20 + 2 unequal charges on the sphere S² with the logarithmic repulsion −ln r

22 classical particles lie on the unit sphere in ℝ³: 20 of kind A with charge q = 1 and 2 of kind B with charge q = 3. A pair at chord distance r has the energy qq′ times −ln r. Enclose the lowest total energy E₀.

Bounds are rounded outwards (lower ones down, upper ones up). Unless stated otherwise, gaps come from the printed bounds, and shares of the gap are rounded so that they add up.

With t = x·y = 1 − r²/2, two unit charges have f(t) = −½ ln(2 − 2t). The zonal polynomials of S² are P₁ = t, P₂ = (3t² − 1)/2, P₃ = (5t³ − 3t)/2, P₄ = (35t⁴ − 30t² + 3)/8, … By the addition theorem, Σ_ij z_i z_j P_k(t_ij) ≥ 0 for any weights z.

First take z = q. Then any h = Σ c_k P_k ≤ f with c₁, c₂, … ≥ 0 gives E₀ ≥ [676c₀ − 38h(1)]/2, as Σq = 26 and Σq² = 38. That is the Delsarte–Yudin problem for M = 338/19 ≈ 17.789 equal particles. If their low multipoles vanished, a particle's partners would have Σ t^j = M⟨t^j⟩ − 1, with the uniform average ⟨t^j⟩, that is −1, 4.9298, −1, 2.5579, −1, 1.5414, … The best h of degree m touches f at the nodes t of their Gauss or Radau rule, with weights w, and proves 19 Σ w f. The table uses the unrounded t and w.
m | t (w) | f(t) | lower bound
1 | −0.060 (16.79) | −0.3755 | −119.8
2 | −1 (4.15), 0.249 (12.64) | −0.6931, −0.2035 | −103.5
3 | −0.611 (8.19), 0.466 (8.6) | −0.5851, −0.03268 | −96.42
4 | −1 (1.77), −0.360 (8.27), 0.556 (6.74) | −0.6931, −0.5002, 0.05949 | −94.37
5 | −0.810 (4.19), −0.139 (7.05), 0.607 (5.55) | −0.6431, −0.4116, 0.1206 | −93.59
6 | −1 (0.71), −0.705 (4.35), −0.075 (6.43), 0.617 (5.29) | −0.6931, −0.6135, −0.3828, 0.1333 | −93.49

A single h touches f at the same t for all pairs, whatever their charges. Instead give pairs of the kinds a and b their own h_ab = c_ab + Σ G_k[a, b] P_k ≤ f. If the matrices G_k are positive semidefinite, each multipole term T_k = ½ Σ_ij q_i q_j G_k[a_i, a_j] P_k(t_ij) is nonnegative, and E is a constant plus Σ_pairs qq′(f − h_ab) + Σ T_k. A certificate of degree 4, checked in interval arithmetic, is
h_AA = −0.23095 + 0.6572 P₁ + 0.2776 P₂ + 0.1264 P₃ + 0.0438 P₄
h_AB = −0.24097 + 0.6198 P₁ + 0.2303 P₂ + 0.082 P₃ + 0.0193 P₄
h_BB = −0.25505 + 0.5846 P₁ + 0.1911 P₂ + 0.0532 P₃ + 0.0086 P₄
The G_k pass an exact positivity test, with determinants 4.7×10⁻⁵, 1.1×10⁻⁵, 4.8×10⁻⁷, 4.2×10⁻⁶. The constant is qq′c_ab for each pair, less ½q² Σ_k G_k[a, a] for each particle:
E₀ ≥ 190 × (−0.23095) + 120 × (−0.24097) + 9 × (−0.25505) − 10 × 1.105 − 9 × 0.8375 = −93.67985.

Semidefinite programs give the best certificates. The middle columns are the dual optimum's nearest shell with at least 0.05 partners, as t (partners), and are uncertified.
degree | A around A | A around B | B around B | lower bound | seconds
1 | −0.021 (19) | −0.11 (20) | −0.206 (1) | −119.6 | 0.08
2 | 0.302 (14.45) | 0.173 (14.58) | 0.026 (1) | −103.2 | 0.1
4 | 0.631 (7.49) | 0.409 (9.15) | 0.187 (0.51) | −93.67 | 0.2
6 | 0.719 (5.09) | 0.475 (7.79) | 0.189 (0.33) | −92.276 | 0.3
8 | 0.732 (4.68) | 0.51 (6.5) | 0.245 (0.44) | −92.1060 | 0.4
13 | 0.733 (4.53) | 0.51 (7.09) | −0.353 (0.66) | −92.0992 | 0.7
22 | 0.733 (4.53) | 0.511 (7.07) | −0.352 (0.59) | −92.0988 | 1.2

The best of 800 numerical descents (point group C2v) has its nearest pairs in these ranges (up to four in a row).
pairs | t (partners) | energy of all such pairs
A around A | 0.77 to 0.65 (4.5), 0.57 (0.2), 0.48 (0.2), 0.37 to 0.01 (5.7) | −46.1317
A around B | 0.51 to 0.47 (6), −0.12 to −0.19 (7), −0.69 to −0.74 (6), −1 (1) | −44.0008
B around B | 0.23 (1) | −1.9280
So −92.0988 ≤ E₀ ≤ −92.0605. Relative to the correlation energy (the 30.45 saved over random positions), the gap is 4.7% with a single h of degree 6, and with matrices 90% at degree 1, 37% at 2, 5.3% at 4, 0.71% at 6, 0.15% at 8, 0.13% at 13 and 0.13% at 22.

From unrounded values, the last gap comes from f − h on AA pairs (45%), T₇ (18%), T₈ (6%), T₆ (6%) and other terms, each no larger (25% in all). In the degree-22 certificate, the top eigenvectors of G₁, G₂, …, times the charges, weight a B 2.76, 2.3, 1.65, 0.87, 0.02, −0.84 times as much as an A, against the charge ratio 3.